Boundary terms in a cluster bound for the t–J model on a two-dimensional net with pentagons, 8-rings and four sites per cell at n = 1/2

Spin-½ electrons move on an infinite two-dimensional lattice with sites A, B, C and D in each cell, and the operators c are projected so that no site is doubly occupied. Each cell's bonds, with the far end's cell offset in brackets, are of four types:
  α: A–B, B–C
  β: C–D, D–A(0,1)
  γ: D–D(0,1)
  δ: A–C(1,1)
Coordination numbers are 3 for A and C, 2 for B, and 4 for D.

  H = Σ_bonds [−t T_ij + J(S_i·S_j − (1/4) n_i n_j)],

with T_ij = Σ_σ (c†_iσ c_jσ + h.c.), n_i = n_i↑ + n_i↓ and S_i the spin at i. Here t = −1 and J = 2. There are n = 1/2 electrons per site, or 2 per cell, and e is the ground-state energy per site.

Take the cluster A00 D10 B11 C11 D11 A12 D12, with sites numbered 1 to 7 in that order. Sites are named by position, so B10 is site B of cell (1,0). Which equalities between the means of equivalent operators raise its lower bound on e most, starting from equal weights?

Bounds are rounded outwards (lower ones down, upper ones up). Gaps and percentages come from the printed numbers.

Averaging a ground state over the lattice's symmetries keeps its energy and gives equivalent terms equal means. The equivalent sites are A ~ C. So if a cluster operator h has the same total coefficient, for each type of term, as one cell of H − μ Σ n_i, then 4e − 2μ = ⟨h⟩, which is at least the lowest level λ of h over all sectors of particle number and Sᶻ. Each bound has its own best μ, and a cluster's means refer to a mixture of the lowest states of h with the right density. The cluster has the bonds α 34, β 45 56, γ 25 57, δ 14. Equal weights give
  h = 2 T_34 + (T_14 + T_45 + T_56) + 0.5(T_25 + T_57) + 4 S_3·S_4 − n_3 n_4 + 2(S_1·S_4 + S_4·S_5 + S_5·S_6) − 0.5(n_1 n_4 + n_4 n_5 + n_5 n_6) + (S_2·S_5 + S_5·S_7) − 0.25(n_2 n_5 + n_5 n_7) − μ[(2/3)(n_1 + n_4 + n_6) + n_3 + (1/3)(n_2 + n_5 + n_7)],
and e ≥ −1.5439 at μ ≈ −1.97. The largest sector has 210 states. Some of the means that should agree are (uncertified)
  T_45 −0.235, T_56 −0.509;
  S_4·S_5 −0.180, S_5·S_6 −0.161;
  n_4 n_5 0.606, n_5 n_6 0.224;
  n_1 0.220, n_4 0.807, n_6 0.351;
  n_2 0.255, n_5 0.754, n_7 0.255.

Upper bounds come from trial states. Uncorrelated sites, filled at random, have energy −0.1875. A Fermi sea with one fixed spin direction on each site in a doubled cell (a net spin of 0.12 per site, densities that differ by up to 0.37 on equivalent sites) gives e ≤ −0.8557. Separate strips holding 11/12 of the bonds, in matrix-product states of bond dimension 120, give e ≤ −1.0873. A gap is the distance from a lower bound to −1.0873, relative to the energy −0.1875 + 1.0873 = 0.8998 gained over the uncorrelated sites.

If operators F and G are equivalent in the lattice, a multiple of F − G may be added to h, and the best one forces ⟨F⟩ = ⟨G⟩. We write S_ij = ½ c†_i σ c_j + h.c. (σ being the Pauli matrices). For the five types of operator whose means disagree most, among simple ones on up to three orbitals, imposing just the most violated relation gives
  n_4 − n_1, with mean 0.587: e ≥ −1.4769;
  n_5 − n_2, with mean 0.499: e ≥ −1.5140;
  T_67 − T_24, with mean 0.443: e ≥ −1.5276;
  T_26 − T_47, with mean 0.443: e ≥ −1.5276;
  n_4 T_67 − n_6 T_24, with mean 0.432: e ≥ −1.5226.
Each step below makes such trials and keeps the best, reoptimizing all coefficients. An arrow is a translation, and ~ another symmetry.
step | F | G | their sites | ⟨F⟩, ⟨G⟩ before | both after | lower bound | its rise as a share of the starting gap
1 | n_4 | n_1 | C11 ~ A00 | 0.807, 0.220 | 0.678 | −1.4769 | 15%
2 | n_5 | n_2 | D11 → D10 | 0.738, 0.301 | 0.684 | −1.4564 | 4.5%
3 | n_2 n_4 | n_6 n_7 | D10 C11 ~ A12 D12 | 0.488, 0.016 | 0.237 | −1.3687 | 19%
4 | n_4 T_26 | n_6 T_47 | C11 D10 A12 ~ A12 C11 D12 | 0.328, −0.055 | 0.041 | −1.3515 | 3.8%
5 | n_4 | n_6 | C11 ~ A12 | 0.594, 0.382 | 0.533 | −1.3392 | 2.7%
6 | n_5 | n_7 | D11 → D12 | 0.606, 0.367 | 0.492 | −1.3249 | 3.1%
7 | n_5 T_67 | n_5 T_24 | D11 A12 D12 ~ D11 D10 C11 | 0.301, −0.110 | 0.028 | −1.3132 | 2.6%
8 | T_35 | T_23 | B11 D11 ~ D10 B11 | 0.324, −0.032 | 0.197 | −1.3022 | 2.4%
9 | T_45 | T_56 | C11 D11 ~ D11 A12 | −0.360, −0.605 | −0.450 | −1.2956 | 1.4%
10 | S_4·S_5 | S_5·S_6 | C11 D11 ~ D11 A12 | −0.078, −0.172 | −0.108 | −1.2875 | 1.8%
11 | S_2·S_3 | S_3·S_5 | D10 B11 ~ B11 D11 | 0.019, −0.032 | −0.012 | −1.2834 | 0.9%
12 | n_4 T_67 | n_6 T_24 | C11 A12 D12 ~ A12 D10 C11 | 0.044, −0.034 | −0.002 | −1.2816 | 0.4%
13 | S_5·S_23 | S_2·S_35 | D11 D10 B11 ~ D10 B11 D11 | 0.046, 0.009 | 0.030 | −1.2806 | 0.2%
14 | T_67 | T_24 | A12 D12 ~ D10 C11 | 0.052, 0.010 | 0.023 | −1.2800 | 0.1%
15 | S_4·S_7 | S_2·S_6 | C11 D12 ~ D10 A12 | −0.005, −0.048 | −0.008 | −1.2796 | 0.1%

At step 3 the largest mismatch, 0.518 between n_2 and n_7, would have gained 0.0323, against 0.0877 for the one kept. Steps 3, 4, 7, 8, 11, 12, 13, 14 and 15 bring in operators that h did not contain. Rounded to three decimals, the final certificate, at μ = −2.084, adds to h
  0.703(n_4 − n_1) + 0.504(n_5 − n_2) + 0.134(n_2 n_4 − n_6 n_7) + 0.09(n_4 T_26 − n_6 T_47) + 0.898(n_4 − n_6) + 0.418(n_5 − n_7) − 0.01(n_5 T_67 − n_5 T_24) + 0.272(T_35 − T_23) + 0.328(T_45 − T_56) + 0.768(S_4·S_5 − S_5·S_6) + 0.58(S_2·S_3 − S_3·S_5) + 0.132(n_4 T_67 − n_6 T_24) + 0.21(S_5·S_23 − S_2·S_35) + 0.1(T_67 − T_24) + 0.095(S_4·S_7 − S_2·S_6).
With 0, 1, 2, … electrons the lowest levels are about 0.00, −0.50, −0.950, −0.950, −0.950, −0.951, −0.78, −0.001. The proved minimum gives e ≥ [−0.9506 − 2.084 × 2]/4 ≥ −1.2797. A separate certificate, not shown, has less rounded coefficients, and its own minimum over all particle numbers gives −1.2796.

Optimizing the weights of H's terms imposes 10 relations and gives −1.3165. Whole families add to that:
family | more relations | lower bound | share of that gap closed
+ T_ij | 3 | −1.2847 | 14%
+ n_k T_ij | 15 | −1.2883 | 12%
+ S_k·S_ij | 15 | −1.2937 | 10%
+ n_k S_i·S_j | 15 | −1.3044 | 5.3%
+ S_i·S_j | 3 | −1.3086 | 3.4%
+ n_i n_j | 3 | −1.3141 | 1.0%
+ n_k n_i n_j | 4 | −1.3160 | 0.2%
+ the families on up to two orbitals together | 9 | −1.2797 | 16%
+ the families on up to three orbitals together | 58 | −1.2761 | 18%
The single families' largest mismatches at the optimized weights are T_35 0.428 against T_23 −0.048; n_4 T_67 0.319 against n_6 T_24 0.044; S_4·S_27 −0.005 against S_6·S_27 −0.242; n_6 S_2·S_7 0.013 against n_4 S_2·S_7 −0.047; S_4·S_7 −0.001 against S_2·S_6 −0.108; n_2 n_4 0.257 against n_6 n_7 0.214; n_2 n_4 n_7 0.098 against n_2 n_6 n_7 0.051.
The last row took 2 s from a warm start, and the 15 chosen relations reach 99% of its gain over their starting point.

The gap 0.1888 of the best bound splits among the terms of H by the difference of their uncertified means:
term | coefficient per site | mean in the bound | in the best trial state | part of the gap
T_ij on α bonds | 0.5 | −0.57230 | −0.50191 | 0.0352
S_i·S_j on α bonds | 1 | −0.08021 | −0.06274 | 0.0175
n_i n_j on α bonds | −0.25 | 0.13542 | 0.13239 | 0.0008
T_ij on β bonds | 0.5 | −0.47240 | −0.51447 | −0.0210
S_i·S_j on β bonds | 1 | −0.10637 | −0.14119 | −0.0348
n_i n_j on β bonds | −0.25 | 0.26763 | 0.28198 | −0.0036
T_ij on γ bonds | 0.25 | −0.46703 | −0.28567 | 0.0453
S_i·S_j on γ bonds | 0.5 | −0.11813 | −0.09159 | 0.0133
n_i n_j on γ bonds | −0.125 | 0.29813 | 0.42140 | −0.0154
T_ij on δ bonds | 0.25 | −0.59338 | −0.20825 | 0.0963
S_i·S_j on δ bonds | 0.5 | −0.15448 | −0.04046 | 0.0570
n_i n_j on δ bonds | −0.125 | 0.22155 | 0.23600 | −0.0018

Result: −1.2761 ≤ e ≤ −1.0873, a gap of 21%. The lower bound comes from adding the families on up to three orbitals together, by a separate certificate that is not shown. The best mean-field energy found, −0.8557, is too high by 0.2316 to 0.4204.